Excited levels of a Coulomb-plus-square-root potential for charmonium, bounded by tangent power laws

In the continuum in three dimensions, H = −0.625∇² + V(r), in GeV and GeV⁻¹, for two quarks of mass 1.6, with V(r) = −0.35/r + 0.7√r. A level (n,ℓ) has n radial nodes and angular momentum ℓ. Bound (0,5), (1,4), (2,2), (0,6), (2,3), (1,5), (3,4), (2,8) and (8,1), with errors relative to each level's kinetic energy.

Bounds are rounded outwards (lower ones down, upper ones up). Errors and gaps come from the printed numbers.

Here V′ = 0.35/r² + 0.35/√r is positive, and V″ = −0.7/r³ − 0.175/r^(3/2). If V is a convex function of h(r), each tangent c + a h lies below V and bounds every level from below, by min–max. Concavity gives upper bounds. Any contact radius t is valid. The tables round the best t, and give the tangent's a and c, the level in the potential a h, and the bound that results. Errors are measured from the middle of the node count's intervals, in the last table.

For h = −1/r, rV″ + 2V′ = 0.525/√r is positive, so V is convex in h. Then a = 0.35(1 + t^(3/2)) and c = 1.05√t. The Coulomb levels give E ≥ c − 0.4a²/N², with N = n + ℓ + 1. This is best where t³V′ = 0.35(t + t^(5/2)) equals 1.25N².
level | N | t | a | c | level of a h | lower | error
(0,5) | 6 | 6.8 | 6.556 | 2.7381 | −0.4776 | 2.260 | 9.1%
(1,4) | 6 | 6.8 | 6.556 | 2.7381 | −0.4776 | 2.260 | 26%
(2,2) | 5 | 5.9 | 5.366 | 2.5504 | −0.4607 | 2.089 | 49%
(0,6) | 7 | 7.8 | 7.974 | 2.9325 | −0.5191 | 2.413 | 7.9%
(2,3) | 6 | 6.8 | 6.556 | 2.7381 | −0.4776 | 2.260 | 42%
(1,5) | 7 | 7.8 | 7.974 | 2.9325 | −0.5191 | 2.413 | 23%
(3,4) | 8 | 8.6 | 9.177 | 3.0792 | −0.5264 | 2.552 | 45%
(2,8) | 11 | 11.2 | 13.469 | 3.5140 | −0.5997 | 2.914 | 25%
(8,1) | 10 | 10.4 | 12.0886 | 3.3861 | −0.5845 | 2.801 | 80%

For h = r², rV″ − V′ = −1.05/r² − 0.525/√r is negative, so V is concave in h. Then a = 0.175(1/t³ + 1/t^(3/2)) and c = 0.525(√t − 1/t). The oscillator gives E ≤ c + M√(0.625a), with M = 4n + 2ℓ + 3. This is best where t³V′ = 0.35(t + t^(5/2)) equals 0.3125M².
level | M | t | a | c | level of a h | upper | error
(0,5) | 13 | 7.3 | 0.009323 | 1.3466 | 0.9923 | 2.339 | 6.9%
(1,4) | 15 | 8.2 | 0.0077702 | 1.4393 | 1.0453 | 2.485 | 18%
(2,2) | 15 | 8.2 | 0.0077702 | 1.4393 | 1.0453 | 2.485 | 30%
(0,6) | 15 | 8.2 | 0.0077702 | 1.4393 | 1.0453 | 2.485 | 6.0%
(2,3) | 17 | 9.1 | 0.0066072 | 1.5260 | 1.0924 | 2.619 | 26%
(1,5) | 17 | 9.1 | 0.0066072 | 1.5260 | 1.0924 | 2.619 | 16%
(3,4) | 23 | 11.6 | 0.0045416 | 1.7428 | 1.2254 | 2.969 | 26%
(2,8) | 27 | 13.2 | 0.0037251 | 1.8676 | 1.3028 | 3.171 | 16%
(8,1) | 37 | 17.1 | 0.0025098 | 2.1403 | 1.4654 | 3.606 | 36%

For h = √r, rV″ + V′/2 = −0.525/r² is negative, so V is concave in h. Then a = 0.7/t^(3/2) + 0.7 and c = −1.05/t. By scaling, E ≤ c + 0.625ε(1.6a)^(4/5), where ε is a node-count bound for −∇² + √r.
level | ε | t | a | c | level of a h | upper | error
(0,5) | 3.4425 | 7.1 | 0.737001 | −0.14789 | 2.45485 | 2.3070 | 0.42%
(1,4) | 3.5728 | 7.7 | 0.732761 | −0.13636 | 2.53603 | 2.3997 | 1.2%
(2,2) | 3.5025 | 7.4 | 0.73477 | −0.1419 | 2.4916 | 2.350 | 2.8%
(0,6) | 3.6516 | 8 | 0.730936 | −0.13125 | 2.58680 | 2.4556 | 0.31%
(2,3) | 3.7028 | 8.2 | 0.729811 | −0.12805 | 2.61984 | 2.4918 | 1.8%
(1,5) | 3.7705 | 8.6 | 0.727756 | −0.12209 | 2.66173 | 2.5397 | 0.85%
(3,4) | 4.1727 | 10.5 | 0.7205738 | −0.10000 | 2.92237 | 2.8224 | 1.4%
(2,8) | 4.5308 | 12.4 | 0.716031 | −0.08468 | 3.15716 | 3.0725 | 0.53%
(8,1) | 4.958 | 14.9 | 0.71217 | −0.0705 | 3.4399 | 3.370 | 2.3%

A validated node count gives the true levels. They are shown with the gap between the best bounds above, the uncertified kinetic energy and mean radius, and the local power 1 + rV″/V′ there:
level | E between | envelope gap | ⟨T⟩ | ⟨r⟩ | power
(0,5) | 2.30493 and 2.30494 | 9.6% | 0.492 | 7.18 | 0.43
(1,4) | 2.39378 and 2.39379 | 27% | 0.510 | 7.90 | 0.44
(2,2) | 2.3360 and 2.3361 | 52% | 0.504 | 7.71 | 0.43
(0,6) | 2.45401 and 2.45402 | 8.2% | 0.518 | 8.10 | 0.44
(2,3) | 2.48204 and 2.48205 | 44% | 0.528 | 8.61 | 0.44
(1,5) | 2.53514 and 2.53515 | 24% | 0.534 | 8.79 | 0.44
(3,4) | 2.81433 and 2.81434 | 46% | 0.588 | 11.0 | 0.46
(2,8) | 3.06917 and 3.06918 | 25% | 0.633 | 12.8 | 0.47
(8,1) | 3.3540 and 3.3541 | 82% | 0.694 | 15.9 | 0.48

Of the eight steps between these levels in order of energy, the envelopes prove (1,4) < (0,6), (1,5) < (3,4) and (3,4) < (2,8). Convexity in −1/r itself (Baumgartner–Grosse–Martin) puts (1,4) above (0,5), (2,3) above (1,4) and (1,5) above (0,6), in fact by 0.089, 0.088 and 0.081. Concavity in r² puts (2,2) below (1,4), (1,4) below (0,6) and (2,3) below (1,5), in fact by 0.058, 0.060 and 0.053.